The hyperfine ground state of a metal ion with 33 nuclei

A spin 1/2, S₁, has H = Σ A S₁·I (model values, MHz) with 1 × ⁵¹V (I = 7/2, A = 40), 4 × ¹H (I = 1/2, A = 20), 4 × ¹⁴N (I = 1, A = 15), 6 × ¹⁹F (I = 1/2, A = 12), 2 × ¹⁴N (I = 1, A = 10), 4 × ³¹P (I = 1/2, A = 8), 6 × ¹⁴N (I = 1, A = 5) and 6 × ¹H (I = 1/2, A = −1). Bound the lowest energy E₀.

Bounds are rounded outwards (lower ones down, upper ones up), term by term in the sums for δ. Errors come from the printed bounds.

E₀ is at least the sum of the minima of H's parts, and for spins a ≤ b a dot product lies between −a(b+1) and ab. Nucleus by nucleus, E₀ ≥ −40×(1/2)×(7/2 + 1) − 4×20×(1/2)×(1/2 + 1) − 4×15×(1/2)×(1 + 1) − 6×12×(1/2)×(1/2 + 1) − 2×10×(1/2)×(1 + 1) − 4×8×(1/2)×(1/2 + 1) − 6×5×(1/2)×(1 + 1) − 6×1×(1/2)×(1/2) = −339.5.

Call the groups' total spins S₂ to S₉. A star of bonds has no sign problem, so by Perron–Frobenius the ground state has each at its largest size, K = 7/2 for S₂, 4×1/2 = 2 for S₃, 4×1 = 4 for S₄, 6×1/2 = 3 for S₅, 2×1 = 2 for S₆, 4×1/2 = 2 for S₇, 6×1 = 6 for S₈ and 6×1/2 = 3 for S₉. Lieb–Mattis gives its total spin, S = |7/2 + 2 + 4 + 3 + 2 + 2 + 6 − 3 − 1/2| = 19. The collinear state gives E₀ ≤ −(1/2)×(40×7/2 + 20×2 + 15×4 + 12×3 + 10×2 + 8×2 + 5×6 + 1×3) = −172.5, and group by group E₀ ≥ −40×(1/2)×(7/2 + 1) − 20×(1/2)×(2 + 1) − 15×(1/2)×(4 + 1) − 12×(1/2)×(3 + 1) − 10×(1/2)×(2 + 1) − 8×(1/2)×(2 + 1) − 5×(1/2)×(6 + 1) − 1×(1/2)×3 = −227.5.

Slice the couplings into nested layers, each with one coupling to a sum of spins S(…):
  20 S₁·S₂ ≥ −20×(1/2)×(7/2 + 1) = −45
  5 S₁·S(2,3) ≥ −5×(1/2)×(11/2 + 1) = −16.25
  3 S₁·S(2,3,4) ≥ −3×(1/2)×(19/2 + 1) = −15.75
  2 S₁·S(2,3,4,5) ≥ −2×(1/2)×(25/2 + 1) = −13.5
  2 S₁·S(2…6) ≥ −2×(1/2)×(29/2 + 1) = −15.5
  3 S₁·S(2…7) ≥ −3×(1/2)×(33/2 + 1) = −26.25
  5 S₁·S(2…8) ≥ −5×(1/2)×(45/2 + 1) = −58.75
  −S₁·S₉ ≥ −1×(1/2)×3 = −1.5
So E₀ ≥ −192.5.

The negative couplings give at least −1.5, and the positive ones can be treated better. For spin 1/2 and A > 0 the ground state has every group up and the central spin down, mixed with single flip-flops. Its energy is −ΣAK/2 − δ, where the secular equation reads δ = Σ A²K/(2ΣAK + 2δ − A). Here 2ΣAK = 684 and A²K = 40²×7/2 = 5600, 20²×2 = 800, 15²×4 = 900, 12²×3 = 432, 10²×2 = 200, 8²×2 = 128, 5²×6 = 150. The right side falls with δ, so upper and lower bounds alternate, starting from half the largest A:
  δ ≤ 20 gives δ ≥ 5600/684 + 800/704 + 900/709 + 432/712 + 200/714 + 128/716 + 150/719 ≥ 8.18 + 1.13 + 1.26 + 0.6 + 0.28 + 0.17 + 0.2 = 11.82
  δ ≥ 11.82 gives δ ≤ 5600/667.64 + 800/687.64 + 900/692.64 + 432/695.64 + 200/697.64 + 128/699.64 + 150/702.64 ≤ 8.39 + 1.17 + 1.3 + 0.63 + 0.29 + 0.19 + 0.22 = 12.19
  δ ≤ 12.19 gives δ ≥ 5600/668.38 + 800/688.38 + 900/693.38 + 432/696.38 + 200/698.38 + 128/700.38 + 150/703.38 ≥ 8.378 + 1.162 + 1.297 + 0.62 + 0.286 + 0.182 + 0.213 = 12.138
  δ ≥ 12.138 gives δ ≤ 5600/668.276 + 800/688.276 + 900/693.276 + 432/696.276 + 200/698.276 + 128/700.276 + 150/703.276 ≤ 8.38 + 1.163 + 1.299 + 0.621 + 0.287 + 0.183 + 0.214 = 12.147
So E₀ ≥ −1.5 − (684/4 + 12.147) = −184.647.

From above, couple spins of sizes a and b to c (a ⊗ b → c), step by step. In a coupled state Sᵢ acts as gᵢS(X) (projection theorem), with g = 1 at first. Joining X to Y adds the energy G times the product S(X)·S(Y), where G = Σ A gᵢgⱼ over the bonds between them:
  Align S(2…6) to 29/2: g = 4/29 for spin 2, 6/29 for spin 3, 7/29 for spin 7/2 and 8/29 for spin 4.
  Align S(7,8) to 8: g = 1/4 for spin 2 and 3/4 for spin 6.
  S₁ with S(2…6), 1/2 ⊗ 29/2 → 14: product (210 − 0.75 − 224.75)/2 = −7.75, G = 40×(7/29) + 20×(4/29) + 15×(8/29) + 12×(6/29) + 10×(4/29) = 592/29, energy −4588/29; g scales by (0.75 − 7.75)/210 = −1/30 and 31/30.
  S(1…6) with S(7,8), 14 ⊗ 8 → 22: product (506 − 210 − 72)/2 = 112, G = 8×(−1/30)×(1/4) + 5×(−1/30)×(3/4) = −23/120, energy −322/15; g scales by (210 + 112)/506 = 7/11 and 4/11.
  S(1…8) with S₉, 22 ⊗ 3 → 19: product (380 − 506 − 12)/2 = −69, G = −1×(−7/330) = 7/330, energy −161/110.
So E₀ ≤ −4588/29 − 322/15 − 161/110 < −181.13, with S = 19.

Diagonalizing 5014 states certifies −184.605 ≤ E₀ ≤ −184.604 MHz. Measured from the upper end, and relative to the 12.104 that it gains below the collinear state, the errors are 1280% for nuclei, 354% for groups, 65% for layers, 0.36% for δ and 29% for the coupled state. At total Sᶻ = 19, ⟨Sᶻ⟩ ≈ −0.462 for S₁, 3.449 for S₂, 1.982 for S₃, 3.967 for S₄, 2.977 for S₅, 1.986 for S₆, 1.986 for S₇, 5.964 for S₈ and −2.850 for S₉, which add up to it apart from rounding.